Density-matrix bounds for ZnH₂⁻ as H1–Zn–H2 bends, (5e, 6o)

The model geometry is C2v, with these bond lengths in Å: each Zn–H 1.70. Angle: H1–Zn–H2 115°. From there the angle H1–Zn–H2 is set to θ = 90°, 105°, 120°, 135°, 150°, 165° and 180°. At each point H is the Coulomb Hamiltonian of 5 electrons in the 6 natural orbitals of a ²A₁ CASSCF/cc-pVDZ solution, with 14 inner orbitals (7 a₁, 1 a₂, 3 b₁, 3 b₂) kept full. This finite model is defined by its integrals in double precision, and its lower bounds say nothing about the continuum.

Orbitals at 120° (C2v labels; main atomic weights):
1 (a₁): σ(Zn–H); H 1s 57%, Zn 4s 42%
2 (b₂): σ(Zn–H); H 1s 85%, Zn 4p 14%
3 (a₁): on Zn; Zn 4p 51%, Zn 4s 30%
4 (a₁): σ*(Zn–H); Zn 4p 39%, H 1s 30%
5 (b₂): on Zn; Zn 4p 78%, H 1s 14%
6 (b₁): Zn 4pπ

E(θ) is H's lowest doublet eigenvalue, in millihartree (mEh) from −1778.936 hartree. The correlation energy will mean its depth below Φ, the high-spin determinant of these orbitals with most weight in that state. How do the lower bounds hold up along this path, and what do they prove about its shape?

Energy bounds are rounded outwards (lower ones down, upper ones up). The gaps and percentages that follow come from the printed numbers.

⟨H⟩ is linear in the one- and two-electron density matrices (the moments), so its minimum under conditions that every state obeys is a lower bound, here certified in interval arithmetic. The minimizing moments are called the optimum. With annihilators a, occupations n = a†a and their total N, ⟨B†B⟩ ≥ 0 for any linear combination B of monomials aa (D), a†a† (Q) or a†a (G). For aaa (T1) or a†aa (T2), the three-electron terms cancel in ⟨B†B + BB†⟩ ≥ 0. With S_z = S = 1/2, the sum rules are ⟨X(N↑ − 3)⟩ = ⟨X(N↓ − 2)⟩ = ⟨XS₊⟩ = 0 for X = 1 or a†a.

Full CI gives the trial state Ψ (²A₁), which is numerically exact, so the gaps below are the lower bounds' own slack.
θ | natural occupations | weight of Φ | correlation energy | E ≤
90° | 1.97 1.96 1.00 0.03 0.03 0.00 | 0.97 | 33.8 | −18.961
105° | 1.97 1.97 1.00 0.03 0.02 0.01 | 0.97 | 32.6 | −28.391
120° | 1.97 1.97 1.00 0.03 0.02 0.01 | 0.97 | 32.2 | −32.121
135° | 1.97 1.97 1.00 0.03 0.02 0.01 | 0.97 | 32.6 | −31.192
150° | 1.97 1.96 1.00 0.04 0.02 0.01 | 0.97 | 33.5 | −26.544
165° | 1.97 1.96 1.00 0.05 0.02 0.01 | 0.96 | 35.1 | −19.715
180° | 1.97 1.96 1.00 0.05 0.02 0.00 | 0.96 | 36.7 | −15.396

Lower bounds, with each gap as a share of the correlation energy:
θ | DQ | DQG | DQG+T1 | DQG+T1+T2
90° | −34.10 (45%) | −20.432 (4.4%) | −19.209 (0.73%) | −18.971 (0.030%)
105° | −46.52 (56%) | −30.266 (5.8%) | −28.729 (1.0%) | −28.399 (0.025%)
120° | −50.52 (57%) | −34.044 (6.0%) | −32.480 (1.1%) | −32.129 (0.025%)
135° | −49.71 (57%) | −33.143 (6.0%) | −31.564 (1.1%) | −31.199 (0.021%)
150° | −45.05 (55%) | −28.513 (5.9%) | −26.915 (1.1%) | −26.552 (0.024%)
165° | −37.57 (51%) | −21.613 (5.4%) | −20.027 (0.89%) | −19.723 (0.023%)
180° | −30.66 (42%) | −16.982 (4.3%) | −15.590 (0.53%) | −15.403 (0.019%)
mean seconds | 0.05 | 0.09 | 0.2 | 0.8

Next is the DQG optimum, uncertified. An eigenvalue is the least value of a condition's mean square over B with coefficients of norm 1 (– if above −10⁻⁵).
θ | DQG gap | largest difference from Ψ's occupations | T1 eigenvalue | T2 eigenvalue | gap closed by T1
90° | 1.471 | 0.0045 | −0.0034 | −0.0058 | 83%
105° | 1.875 | 0.0061 | −0.0050 | −0.0093 | 82%
120° | 1.923 | 0.0061 | −0.0050 | −0.0093 | 81%
135° | 1.951 | 0.0062 | −0.0050 | −0.0094 | 81%
150° | 1.969 | 0.0064 | −0.0049 | −0.0095 | 81%
165° | 1.898 | 0.0061 | −0.0050 | −0.0087 | 84%
180° | 1.586 | 0.0050 | −0.0044 | −0.0074 | 88%

At 120°, Ψ has the leading weights |221000⟩ 0.968, |111110⟩ 0.0092, |201200⟩ 0.0054 (digits are occupations of that point's natural orbitals, in order). The DQG optimum violates T1, for example on orbitals 1, 2 [σ(Zn–H)], 4 [σ*(Zn–H)], 5 [on Zn] and 6 [Zn 4pπ]. Take B₁ = a₆↓a₅↑a₄↓, B₂ = a₆↓a₅↓a₄↑ and B₃ = a₆↓a₂↓a₁↑ (braces are anticommutators).
rounded mean of | Ψ | DQG
{B₁†, B₁} = n₄↓n₅↑n₆↓ + (1−n₄↓)(1−n₅↑)(1−n₆↓) = 1 − n₄↓ − n₅↑ − n₆↓ + n₄↓n₅↑ + n₄↓n₆↓ + n₅↑n₆↓ | 0.9757 | 0.9799
{B₂†, B₂} = n₄↑n₅↓n₆↓ + (1−n₄↑)(1−n₅↓)(1−n₆↓) | 0.9756 | 0.9772
{B₃†, B₃} = n₁↑n₂↓n₆↓ + (1−n₁↑)(1−n₂↓)(1−n₆↓) | 0.0073 | 0.0022
{B₁†, B₂} = [n₆↓ + (1−n₆↓)]a†₄↓a†₅↑a₅↓a₄↑ = a†₄↓a†₅↑a₅↓a₄↑ | −0.0052 | −0.0042
{B₁†, B₃} = [n₆↓ + (1−n₆↓)]a†₄↓a†₅↑a₂↓a₁↑ = a†₄↓a†₅↑a₂↓a₁↑ | −0.0486 | −0.0495
{B₂†, B₃} = [n₆↓ + (1−n₆↓)]a†₄↑a†₅↓a₂↓a₁↑ = a†₄↑a†₅↓a₂↓a₁↑ | 0.0477 | 0.0466
For B = B₁ − B₂ + 15B₃, the last column gives ⟨B†B + BB†⟩ = 0.9799 + 0.9772 + 225×0.0022 + 2×0.0042 − 30×0.0495 − 30×0.0466 = −0.4225, against 0.7152 in Ψ. Alone, this 3×3 block gives E ≥ −33.984, closing 3.1% of the gap.

That optimum also violates T2, for example on orbitals 1, 2 [σ(Zn–H)]. For B = a†₁↓a₂↑a₁↑, {B†, B} = n₁↑(1−n₁↓)n₂↑ + (1−n₁↑)n₁↓(1−n₂↑) = n₁↓ − n₁↑n₁↓ + n₁↑n₂↑ − n₁↓n₂↑ has the mean 0.0026 in Ψ, but −0.0017 in that optimum. Alone, this inequality gives E ≥ −34.022, closing 1.1% of the gap.

At 150°, where the DQG gap is largest in mEh, Ψ has the leading weights |221000⟩ 0.966, |111110⟩ 0.010, |201200⟩ 0.0083. The DQG optimum violates T2, for example on orbitals 1 [σ(Zn–H)], 3 [on Zn], 4 [σ*(Zn–H)] and 6 [Zn 4pπ]. Take B₁ = a†₄↓a₆↓a₁↑ and B₂ = a†₄↓a₆↓a₃↑.
rounded mean of | Ψ | DQG
{B₁†, B₁} = n₁↑(1−n₄↓)n₆↓ + (1−n₁↑)n₄↓(1−n₆↓) = n₄↓ − n₁↑n₄↓ + n₁↑n₆↓ − n₄↓n₆↓ | 0.0079 | 0.0040
{B₂†, B₂} = n₃↑(1−n₄↓)n₆↓ + (1−n₃↑)n₄↓(1−n₆↓) | 0.0038 | 0.0006
{B₁†, B₂} = [(1−n₄↓)n₆↓ − n₄↓(1−n₆↓)]a†₁↑a₃↑ = −(n₄↓ − n₆↓)a†₁↑a₃↑ | −0.0051 | −0.0044
In the last column the cross term's size exceeds the Cauchy–Schwarz limit √(0.0040×0.0006) = 0.0015. For B = B₁ + B₂, ⟨B†B + BB†⟩ = 0.0040 + 0.0006 − 2×0.0044 = −0.0042, against 0.0015 in Ψ. Alone, this 2×2 block gives E ≥ −28.431, closing 4.2% of the gap.

That optimum also violates T1, for example on orbitals 1, 2 [σ(Zn–H)], 4, 5 [σ*(Zn–H)] and 6 [Zn 4pπ]. Take B₁ = a₆↑a₅↑a₂↓ and B₂ = a₆↑a₄↑a₁↓.
rounded mean of | Ψ | DQG
{B₁†, B₁} = n₂↓n₅↑n₆↑ + (1−n₂↓)(1−n₅↑)(1−n₆↑) = 1 − n₂↓ − n₅↑ − n₆↑ + n₂↓n₅↑ + n₂↓n₆↑ + n₅↑n₆↑ | 0.0128 | 0.0136
{B₂†, B₂} = n₁↓n₄↑n₆↑ + (1−n₁↓)(1−n₄↑)(1−n₆↑) | 0.0044 | 0.0006
{B₁†, B₂} = [n₆↑ + (1−n₆↑)]a†₂↓a†₅↑a₄↑a₁↓ = a†₂↓a†₅↑a₄↑a₁↓ | 0.0074 | 0.0062
In the last column the cross term's size exceeds the Cauchy–Schwarz limit √(0.0136×0.0006) = 0.0029. For B = B₁ − 2B₂, ⟨B†B + BB†⟩ = 0.0136 + 4×0.0006 − 4×0.0062 = −0.0088, against 0.0008 in Ψ. Alone, this 2×2 block gives E ≥ −28.476, closing 1.9% of the gap.

At 180°, Ψ has the leading weights |221000⟩ 0.958, |201200⟩ 0.013, |111110⟩ 0.013. The DQG optimum violates T1, for example on orbitals 1 [σ(Zn–H)], 3 [Zn 4pπ], 4 [σ*(Zn–H)] and 6 [Zn 4pπ]. Take B₁ = a₆↑a₄↑a₃↓ and B₂ = a₆↑a₃↑a₁↓.
rounded mean of | Ψ | DQG
{B₁†, B₁} = n₃↓n₄↑n₆↑ + (1−n₃↓)(1−n₄↑)(1−n₆↑) = 1 − n₃↓ − n₄↑ − n₆↑ + n₃↓n₄↑ + n₃↓n₆↑ + n₄↑n₆↑ | 0.969 | 0.972
{B₂†, B₂} = n₁↓n₃↑n₆↑ + (1−n₁↓)(1−n₃↑)(1−n₆↑) | 0.003 | 0.001
{B₁†, B₂} = [n₆↑ + (1−n₆↑)]a†₃↓a†₄↑a₃↑a₁↓ = a†₃↓a†₄↑a₃↑a₁↓ | 0.055 | 0.067
For B = B₁ − 10B₂, the last column gives ⟨B†B + BB†⟩ = 0.972 + 100×0.001 − 20×0.067 = −0.268, against 0.169 in Ψ. Alone, this 2×2 block, the better of two tried, gives E ≥ −16.821, closing 10% of the gap.

One point's lower bound and another's upper bound enclose E(180°) − E(120°), which the trial energies put at 16.725.
conditions | at least | at most | width over that
DQG | −16.982 − (−32.121) = 15.139 | −15.396 − (−34.044) = 18.648 | 21%
DQG+T1 | −15.590 − (−32.121) = 16.531 | −15.396 − (−32.480) = 17.084 | 3.3%
DQG+T1+T2 | −15.403 − (−32.121) = 16.718 | −15.396 − (−32.129) = 16.733 | 0.090%
DQG+T1 proves that 120° is the lowest of these points in this orbital space, whereas DQG cannot rule out 135°.